A decomino in the magnetic field B = 2.5

· ■ · ·
■ ■ ■ ■
■ ■ ■ ·
■ ■ · ·

These unit squares have the origin at the picture's lower left corner. Bound the lowest eigenvalue λ₁ of the continuum (−i∇ − A)², with curl A = B and hard walls.

Bounds, including that on |A|, are rounded outwards (lower ones down, upper ones up). Percentages come from the printed bounds.

The flux is 2.5×10/2π = 3.98 quanta. Take A = B(0.1x − 0.5y + 0.9, 0.5x − 0.1y − 0.7).

hull corner | A/B | squared
(0, 0) | (0.9, −0.7) | 1.3
(2, 0) | (1.1, 0.3) | 1.3
(4, 2) | (0.3, 1.1) | 1.3
(4, 3) | (−0.2, 1) | 1.04
(2, 4) | (−0.9, −0.1) | 0.82
(1, 4) | (−1, −0.6) | 1.36
(0, 3) | (−0.6, −1) | 1.36

So |A| ≤ 1.17B, and by the triangle inequality no √λₙ moves faster than 1.17 per unit of B. If the bound so carried for level n exceeds Ritz value n − 1, Lehmann–Goerisch restores tight lower bounds below n. Each step thus spends at least one level. At B = 0, where Lehmann–Goerisch starts the chain from Liu's bound on a higher level, 2.5621 ≤ λ₁ ≤ 2.5625. Each row carries one bound to the next field, checks it against the Ritz value below it, and encloses λ₁ there.

at the old B | new B | carried bound | Ritz | λ₁
λ₃₄ ≥ 53.50 | 0.04 | (√53.50 − 0.0468)² ≥ 52.81 | λ₃₃ ≤ 50.57 | 2.562 to 2.563
λ₃₁ ≥ 48.82 | 0.06 | (√48.82 − 0.0234)² ≥ 48.49 | λ₃₀ ≤ 47.21 | 2.562 to 2.563
λ₂₉ ≥ 45.72 | 0.08 | (√45.72 − 0.0234)² ≥ 45.40 | λ₂₈ ≤ 44.54 | 2.562 to 2.564
λ₂₈ ≥ 43.83 | 0.1 | (√43.83 − 0.0234)² ≥ 43.52 | λ₂₇ ≤ 42.95 | 2.563 to 2.564
λ₂₆ ≥ 41.99 | 0.12 | (√41.99 − 0.0234)² ≥ 41.68 | λ₂₅ ≤ 41.03 | 2.563 to 2.565
λ₂₄ ≥ 40.14 | 0.2 | (√40.14 − 0.0936)² ≥ 38.96 | λ₂₃ ≤ 38.34 | 2.566 to 2.568
λ₂₂ ≥ 37.58 | 0.3 | (√37.58 − 0.117)² ≥ 36.15 | λ₂₁ ≤ 35.41 | 2.573 to 2.574
λ₂₁ ≥ 35.09 | 0.4 | (√35.09 − 0.117)² ≥ 33.71 | λ₂₀ ≤ 33.17 | 2.581 to 2.583
λ₂₀ ≥ 32.93 | 0.42 | (√32.93 − 0.0234)² ≥ 32.66 | λ₁₉ ≤ 32.15 | 2.583 to 2.585
λ₁₉ ≥ 31.87 | 0.58 | (√31.87 − 0.1872)² ≥ 29.79 | λ₁₈ ≤ 29.39 | 2.603 to 2.604
λ₁₈ ≥ 29.18 | 0.62 | (√29.18 − 0.0468)² ≥ 28.67 | λ₁₇ ≤ 28.34 | 2.609 to 2.610
λ₁₅ ≥ 26.95 | 0.86 | (√26.95 − 0.2808)² ≥ 24.11 | λ₁₄ ≤ 23.78 | 2.652 to 2.653
λ₁₄ ≥ 23.63 | 0.9 | (√23.63 − 0.0468)² ≥ 23.17 | λ₁₃ ≤ 22.96 | 2.660 to 2.662
λ₁₃ ≥ 22.76 | 1.06 | (√22.76 − 0.1872)² ≥ 21.00 | λ₁₂ ≤ 20.83 | 2.698 to 2.700
λ₁₂ ≥ 20.74 | 1.12 | (√20.74 − 0.0702)² ≥ 20.10 | λ₁₁ ≤ 19.95 | 2.714 to 2.716
λ₁₁ ≥ 19.80 | 1.3 | (√19.80 − 0.2106)² ≥ 17.97 | λ₁₀ ≤ 17.89 | 2.767 to 2.768
λ₁₀ ≥ 17.78 | 1.44 | (√17.78 − 0.1638)² ≥ 16.42 | λ₉ ≤ 16.17 | 2.812 to 2.814
λ₉ ≥ 16.13 | 1.56 | (√16.13 − 0.1404)² ≥ 15.02 | λ₈ ≤ 14.94 | 2.855 to 2.857
λ₈ ≥ 14.79 | 1.7 | (√14.79 − 0.1638)² ≥ 13.55 | λ₇ ≤ 13.41 | 2.909 to 2.911
λ₇ ≥ 13.34 | 1.76 | (√13.34 − 0.0702)² ≥ 12.83 | λ₆ ≤ 12.73 | 2.934 to 2.935
λ₆ ≥ 12.62 | 2.06 | (√12.62 − 0.351)² ≥ 10.24 | λ₅ ≤ 10.09 | 3.067 to 3.068
λ₅ ≥ 10.02 | 2.08 | (√10.02 − 0.0234)² ≥ 9.872 | λ₄ ≤ 9.625 | 3.077 to 3.078
λ₄ ≥ 9.582 | 2.44 | (√9.582 − 0.4212)² ≥ 7.151 | λ₃ ≤ 6.976 | 3.262 to 3.264
λ₃ ≥ 6.950 | 2.5 | (√6.950 − 0.0702)² ≥ 6.584 | λ₂ ≤ 4.861 | 3.29617 to 3.29666

After 24 steps with 1621 quintic functions (17 s), 3.29617 ≤ λ₁ ≤ 3.29666, a width of 0.067% of the magnetic shift, which is about 3.29666 − 2.5621 = 0.73456. Also 4.858 ≤ λ₂ ≤ 4.861. The Landau bound λ₁ ≥ B reaches 76% of λ₁, and the diamagnetic bound, which is the field-free 2.5621, reaches 78%. Uncertified, the field-free state has the position covariance C ≈ [0.278, 0.068; 0.068, 0.290], so its shift B² det C/tr C ≈ 0.836 in the best linear gauge is 1.14 times the true one.